Bound states of a network with ten attractive vertices and four leads

The wires are AC, AD, FH, GJ, HK, LM of length 1; AB, BK, CF, DE, DM, FG, HI, JL of length 2. Half-infinite leads start at C (two of them), D and L. A continuous ψ has the energy ∫ψ′² + Σαψ(vertex)², with α = −2 at A, B, C, E, G, I, J, K, L and M; α = 0 at D, F and H. Count the levels λ = −κ² below the continuum, and bound them.

Bounds on λ and κ are rounded outwards (lower ones down, upper ones up), and for the supersolution κ coth κℓ is rounded down and κ/sinh κℓ up. Percentages and factors come from the printed bounds, and are rounded up.

For given vertex values, named after the vertices, the least energy is approached with ψ linear on the wires and nearly constant on the leads:

A²/2 − B² − C²/2 + 2D² − 3E²/2 + 2F² − G²/2 + 5H²/2 − 3I²/2 − J²/2 − K²/2 − L²/2 − M²/2 − AB − 2AC − 2AD − BK − CF − DE − DM − FG − 2FH − 2GJ − HI − 2HK − JL − 2LM
= −(3/2)(E + D/3)² − (3/2)(I + H/3)² − (B + A/2 + K/2)² − (1/2)(C + 2A + F)² + (13/6)(D − 6A/13 − 3M/13)² − (1/2)(G + F + 2J)² + (8/3)(H − 3F/8 − 3K/8)² + (3/2)(J + 2F/3 − L/3)² − (5/8)(K − 2A/5 + 3F/5)² + (621/260)(A + 221F/621 − 20M/207)² + (1168/621)(F + 207L/1168 + 51M/1168)² − (2543/3504)(L + 3555M/2543)² + (1976/2543)M².

With seven negative squares, there are exactly seven negative levels.

Cutting every wire at its midpoint lowers all levels, and forcing ψ = 0 at a vertex's neighbours raises the lowest. Either way, each attractive vertex is left at the centre of a star, whose κ solves one equation.

vertex | cut star | pinned star
A | κ[2 tanh(κ/2) + tanh(κ)] = 2, κ ≤ 1.107 | unbound: Σ1/ℓ = 5/2 ≥ 2
B | κ[2 tanh(κ)] = 2, κ ≤ 1.2 | κ[2 coth(2κ)] = 2, κ ≥ 0.957
C | κ[2 + tanh(κ/2) + tanh(κ)] = 2, κ ≤ 0.685 | κ[2 + coth(κ) + coth(2κ)] = 2, κ ≥ 0.224
E, I | κ[tanh(κ)] = 2, κ ≤ 2.066 | κ[coth(2κ)] = 2, κ ≥ 1.99
G, J, K, M | κ[tanh(κ/2) + tanh(κ)] = 2, κ ≤ 1.362 | κ[coth(κ) + coth(2κ)] = 2, κ ≥ 0.742
L | κ[1 + tanh(κ/2) + tanh(κ)] = 2, κ ≤ 0.926 | κ[1 + coth(κ) + coth(2κ)] = 2, κ ≥ 0.368

So −4.27 ≤ λ₁ ≤ −3.96.

For given vertex values, the least energy plus κ²∫ψ² is a quadratic form. Its matrix Q has the diagonal α + κ×(leads) + Σκ coth κℓ and the off-diagonals −κ/sinh κℓ. At κ = 2.01, (κ coth κℓ, κ/sinh κℓ) is (2.083, 0.549) for ℓ = 1; (2.011, 0.073) for ℓ = 2. Rounded down and applied to (1, 1, 1, 1, 7, 1, 1, 1, 20, 1, 1, 1, 1), Q gives

A: 4.177×1 − 0.073×1 − 0.549×(1 + 1) = 3.006
B: 2.022×1 − 0.073×(1 + 1) = 1.876
C: 6.114×1 − 0.549×1 − 0.073×1 = 5.492
D: 8.115×1 − 0.549×1 − 0.073×(7 + 1) = 6.982
E: 0.011×7 − 0.073×1 = 0.004
F: 6.105×1 − 0.073×(1 + 1) − 0.549×1 = 5.41
G: 2.094×1 − 0.073×1 − 0.549×1 = 1.472
H: 6.177×1 − 0.549×(1 + 1) − 0.073×20 = 3.619
I: 0.011×20 − 0.073×1 = 0.147
J: 2.094×1 − 0.549×1 − 0.073×1 = 1.472
K: 2.094×1 − 0.073×1 − 0.549×1 = 1.472
L: 4.104×1 − 0.073×1 − 0.549×1 = 3.482
M: 2.094×1 − 0.073×1 − 0.549×1 = 1.472

Such a positive vector with no negative row (a supersolution) makes Q positive semidefinite, so λ₁ ≥ −4.0401. In general Q has one negative pivot for each level below −κ². Take the pivots from A to M.

At κ = 2 they are 4.15, 2.00, 6.00, 8.00, 0.00067, 6.08, 2.08, 6.10, 0.00046, 1.93, 1.93, 4.07, 2.00, and at 1.999 the negative ones are E's −0.00033 and I's −0.00054, so −4.0000 ≤ λ₁, λ₂ ≤ −3.9960.
At κ = 1.281 they are 2.29, 0.575, 3.09, 5.08, −0.711, 4.07, 0.782, 4.14, −0.713, 0.031, 0.579, 0.779, 0.020, and at 1.28 the negative ones are E's −0.71, I's −0.71 and M's −0.24, so −1.6410 ≤ λ₃ ≤ −1.6384.
At κ = 1.094 they are 1.86, 0.211, 2.26, 4.21, −0.893, 3.59, 0.475, 3.67, −0.895, −0.944, 0.0025, 1.64, 0.051, and at 1.093 the negative ones are E's −0.89, I's −0.90, J's −0.95 and K's −0.0031, so −1.1969 ≤ λ₄ ≤ −1.1946.
At κ = 1.069 they are 1.81, 0.162, 2.12, 4.05, −0.917, 3.52, 0.435, 3.60, −0.919, −1.14, −0.168, 1.58, 0.00054, and at 1.068 the negative ones are E's −0.92, I's −0.92, J's −1.1, K's −0.18 and M's −0.0021, so −1.1428 ≤ λ₅ ≤ −1.1406.
At κ = 0.773 they are 1.23, −0.404, 1.08, 2.91, −1.19, 2.77, −0.0049, 5.57, −1.17, 90.6, −0.0017, 0.850, 0.103, and at 0.772 the negative ones are B's −0.41, E's −1.2, G's −0.0062, I's −1.2, K's −0.0043 and M's −0.55, so −0.5976 ≤ λ₆ ≤ −0.5959.
At κ = 0.565 they are 0.905, −0.790, 0.167, −1.18, −1.16, 4.78, −0.234, 2.74, −1.36, 3.61, 0.018, −0.019, 2.48, and at 0.564 the negative ones are B's −0.79, D's −1.3, E's −1.2, G's −0.24, I's −1.4, L's −1.0 and M's −2.7, so −0.3193 ≤ λ₇ ≤ −0.3180.

Against those upper bounds, κ² of the deepest cut stars overstates the binding energies by at most 6.9%, 6.9%, 14%, 56%, 63%, a factor of 3.2 and a factor of 4.6, and the supersolution, with κ set just above the numerical ground state's, overstates the first by at most 1.2%.